16 spin-½ electrons on Haldane's sphere at 2l = 11 with V₁ repulsion, total spin 0

N = 16 spin-½ electrons share the 12 orbitals of one Landau level on a sphere, a finite shell with l = 11/2. That is the value 2l = (3/4) N − 1 of the singlet ν = 4/3 state. With n_m the number of pairs of angular momentum 2l − m (spin triplets for odd m, singlets otherwise), and Haldane's pseudopotentials V_m as coefficients,
H = n₁.
Bound the lowest energy E with total spin S = 0.

After allowing for any numerical error, bounds are rounded outwards (lower ones down, upper ones up), and the certificate's constant down. Gaps come from the printed numbers.

The 12 numbers n_m ≥ 0 sum to 120, of which S(S + 1)/2 + 3N(N − 2)/8 = 84 are triplets. Spread evenly over the pair states they give 26.73, the mean energy of all 70,785 states with S = S_z = 0. The best S = 0 vector in 11,483 occupation states (2 s) gives E ≤ 21.30. Gaps to the upper bound are given as shares of the 5.43 gained below that mean.

Minimizing ⟨H⟩ over mean n_m, under conditions that every state obeys, bounds E from below. The rank-k density multipole has the square G_k = 16 + 2 Σ R_k(m) n_m ≥ 0, where the 6j symbol in R_k(m) = 12(−1)^m{11/2 11/2 11−m; 11/2 11/2 k} makes it a polynomial in x = (11 − m)(12 − m)/71.5 − 1: R₁ = x, R₂ = (429 x² + 6 x − 143)/280. The spin density gives G′_k = 48 + 2 (Σ_triplet − 3 Σ_singlet) R_k n_m ≥ 0. The eight holes form h_m = n_m − (1/3) w_m ≥ 0 pairs in a channel of w_m states, so n₀ ≥ 23/3, n₁ ≥ 21, n₂ ≥ 19/3 and so on.
The G_k with k ≤ 8 leave the bound at the trivial 0.
With G₁, …, G₁₀ alone, the minimum 1.59 has n₀ = 36, n₁ ≈ 1.596, n₃ ≈ 26.26, n₅ ≈ 17.64, n₇ ≈ 17.51, n₉ ≈ 16.38 and n₁₁ ≈ 4.60, where R₁₀ ≈ 2×10⁻⁵, −0.0003, −0.016, −0.165, −0.478, −0.055, 1.000 and G₁ = G₇ = G₈ = G₉ = G₁₀ = 0.
Each row gives the bound, and the multipole that its minimum violates most (relative to its constant term), both from unrounded n_m.
conditions | E ≥ | gap | worst multipole | time
G_k, k ≤ 8 | 0.00 | 392% | G′₁ = −159 | 2 ms
G_k, k ≤ 10 | 1.59 | 363% | G′₁ = −212 | 2 ms
G_k, k ≤ 11 | 4.09 | 317% | G′₁ = −88 | 2 ms
all G_k, G′_k | 16.35 | 91% | all ≥ 0 | 5 ms
+ holes | 21.00 | 5.5% | all ≥ 0 | 9 ms

A rounded certificate for the full linear program subtracts
h₁
from H, leaving the constant 21.00000 and pair energies ≥ 0.00000. So E ≥ 0 + 21.00000 ≥ 21.00. The best trial state's excess of 0.30 over that sits, by unrounded values, in h₁ (100%).

For cubic O, O†O + OO† has no three-body part, so it constrains the n_m too. Its positivity for O = a†a†a† (T1: 28 blocks up to 4×4, 40 ms) leaves the bound as it is. Adding O = a†a†a (T2: 33 blocks up to 12×12, 90 ms) leaves the bound as it is. In all, 21.00 ≤ E ≤ 21.30.

The mean n_m for m ≤ 9 at each optimum, and the structure factor from all the unrounded n_m (uncertified):
m | x | spread evenly | linear program | best trial
0 | 0.85 | 10.62 | 10.22 | 11.40
1 | 0.54 | 26.73 | 21.00 | 21.30
2 | 0.26 | 8.77 | 11.29 | 7.77
3 | 0.01 | 21.64 | 28.28 | 24.52
4 | −0.22 | 6.92 | 5.00 | 7.72
5 | −0.41 | 16.55 | 13.00 | 19.42
6 | −0.58 | 5.08 | 6.16 | 5.01
7 | −0.72 | 11.45 | 9.81 | 11.49
8 | −0.83 | 3.23 | 2.33 | 2.89
9 | −0.92 | 6.36 | 9.97 | 6.09
G_k/16 for k = 1, …, 11, linear program: 0, 0.34, 0, 1.27, 0.93, 0.41, 0.12, 0, 0.64, 0.62, 0.01.
Best trial: 0.01, 0.14, 0.99, 0.84, 0.49, 0.43, 0.37, 0.25, 0.25, 0.31, 0.38.

The same conditions, spin by spin:
S | E ≥ | E ≤
0 | 21.00 | 21.30
1 | 21.00 | 22.20
2 | 21.27 | 23.39
3 | 23.49 | 25.43
4 | 26.94 | 28.01
The ground state must have S = 0, 1 or 2. A Zeeman term −B S_z forces S = 4 when B > 4.52, and can't when 0 ≤ B < 1.77.